A particle in a polyiamond of 32 triangles

·· ·· ▲A ·· ·· ▼B ▲C ·· ··
·· ▲D ▼E ▲F ▼G ▲H ▼I ▲J ··
▲K ▼L ▲M ▼N ▲O ▼P ▲Q ▼R ▲S
▼T ▲U ▼V ▲W ▼X ▲Y ▼Z ▲a ··
·· ▼b ·· ▼c ▲d ▼e ·· ▼f ··

These equilateral triangles of side 1 are joined along their common edges. Bound the lowest eigenvalue λ₁ of the continuum −∇² with hard walls. Where is the particle?

Bounds are rounded outwards (lower ones down, upper ones up), and the tabulated levels μ are rounded down. Gaps come from the printed bounds.

The area is 8√3, so Faber–Krahn gives λ₁ ≥ 1.311. Along the three lattice directions, chord lengths ℓ are at most (5, 4, 4) in M, N, O, P and Q; (4, 4, 4) in F, G, H, V, W, X, Y and Z; (5, 4, 3) in L and R. Each chord costs at least π²/ℓ², |∇ψ|² is 2/3 of the three squared derivatives' sum, and no triangle, listed or not, has a smaller Σ1/ℓ² than the first, so λ₁ ≥ (2π²/3)(1/25 + 1/16 + 1/16) ≥ 1.085.

Crouzeix–Raviart functions are linear on each triangle and match only at edge midpoints. Their lowest level μ obeys μu = 16u − 4s, where s sums u over the other edges of an edge's two triangles. By Collatz–Wielandt, the largest s/u for any positive u on the 38 inner edges bounds μ from below:

edge | u | s | s/u ≤
AE | 21 | 28 + 46 = 74 | 3.524
BC | 6 | 21 | 3.500
CI | 21 | 6 + 44 + 26 = 76 | 3.620
DE | 28 | 21 + 32 + 46 = 99 | 3.536
DL | 32 | 28 + 29 + 58 = 115 | 3.594
EF | 46 | 21 + 28 + 45 + 72 = 166 | 3.609
FG | 45 | 46 + 72 + 44 = 162 | 3.600
FN | 72 | 46 + 45 + 80 + 91 = 262 | 3.639
GH | 44 | 45 + 44 + 69 = 158 | 3.591
HI | 44 | 21 + 44 + 69 + 26 = 160 | 3.637
HP | 69 | 44 + 44 + 89 + 74 = 251 | 3.638
IJ | 26 | 21 + 44 + 28 = 93 | 3.577
JR | 28 | 26 + 51 + 22 = 99 | 3.536
KL | 29 | 32 + 15 + 58 = 105 | 3.621
KT | 15 | 29 + 24 = 53 | 3.534
LM | 58 | 32 + 29 + 80 + 70 = 211 | 3.638
MN | 80 | 72 + 58 + 70 + 91 = 291 | 3.638
MV | 70 | 58 + 80 + 50 + 66 = 254 | 3.629
NO | 91 | 72 + 80 + 89 + 90 = 331 | 3.638
OP | 89 | 69 + 91 + 90 + 74 = 324 | 3.641
OX | 90 | 91 + 89 + 75 + 72 = 327 | 3.634
PQ | 74 | 69 + 89 + 51 + 60 = 269 | 3.636
QR | 51 | 28 + 74 + 60 + 22 = 184 | 3.608
QZ | 60 | 74 + 51 + 57 + 35 = 217 | 3.617
RS | 22 | 28 + 51 = 79 | 3.591
TU | 24 | 15 + 50 + 21 = 86 | 3.584
UV | 50 | 70 + 24 + 21 + 66 = 181 | 3.620
Ub | 21 | 24 + 50 = 74 | 3.524
VW | 66 | 70 + 50 + 75 + 44 = 239 | 3.622
WX | 75 | 90 + 66 + 44 + 72 = 272 | 3.627
Wc | 44 | 66 + 75 + 17 = 158 | 3.591
XY | 72 | 90 + 75 + 57 + 40 = 262 | 3.639
YZ | 57 | 60 + 72 + 40 + 35 = 207 | 3.632
Ye | 40 | 72 + 57 + 16 = 145 | 3.625
Za | 35 | 60 + 57 + 10 = 127 | 3.629
af | 10 | 35 | 3.500
cd | 17 | 44 + 16 = 60 | 3.530
de | 16 | 40 + 17 = 57 | 3.563

So μ ≥ 16 − 4×324/89 = 128/89, from OP. Liu's bound 1/λ₁ ≤ 1/μ + (0.1893h)² allows for what such functions miss on triangles of side h. With h = 1 it gives λ₁ ≥ 1.367. From above, take a continuous piecewise linear ψ with these values on the lattice with h = 1/2, where dots lie on the wall:

             ·       ·   ·   ·
           ·   ·       ·   0   ·
         ·   3   ·   ·   ·   2   ·
       ·   6   9   9   9   7   5   ·
     ·   7  13  16  16  14  10   5   ·
   ·   6  13  18  20  19  14   8   2   ·
 ·   4   9  15  19  19  16  10   ·   ·   ·
   ·   4   8  12  15  15  10   4   ·
     ·   2   ·   8  10   7   ·   1   ·
       ·   ·   ·   4   4   ·   ·   ·
         ·       ·   ·   ·       ·

With Σψ² = 5411 and Σψψ′ = 14427 over neighbouring pairs, λ₁ ≤ 32(16233 − 14427)/(16233 + 14427) ≤ 1.885. On finer meshes, the same two methods give:

h | edges | μ | lower | upper | gap/upper | time
1/2 | 172 | 1.635 | 1.611 | 1.875 | 14% | 10 ms
1/4 | 728 | 1.6935 | 1.687 | 1.786 | 5.5% | 20 ms
1/8 | 2992 | 1.71768 | 1.716 | 1.755 | 2.2% | 60 ms
1/16 | 12128 | 1.7276 | 1.727 | 1.743 | 0.92% | 0.6 s (also bounding λ₂ to λ₅)

Given λ₂ ≥ 3.71 from the last mesh, Lehmann–Goerisch with 2681 quartic functions narrows this to 1.734905 ≤ λ₁ ≤ 1.734972.

From the largest down, the probabilities in the best trial state, and in brackets those of the Crouzeix–Raviart eigenvector at h = 1 (both uncertified), are O 13.5% (12.3%), N 11.3% (10.0%), X 10.2% (9.5%), P 9.3% (9.1%), M 8.2% (7.3%), W 5.6% (5.8%), V 5.5% (5.7%), F 5.0% (4.5%), Q 4.8% (5.7%), Y 4.6% (5.0%), H 4.3% (4.2%), Z 2.9% (4.0%) and the other 20 together 14.8% (16.9%).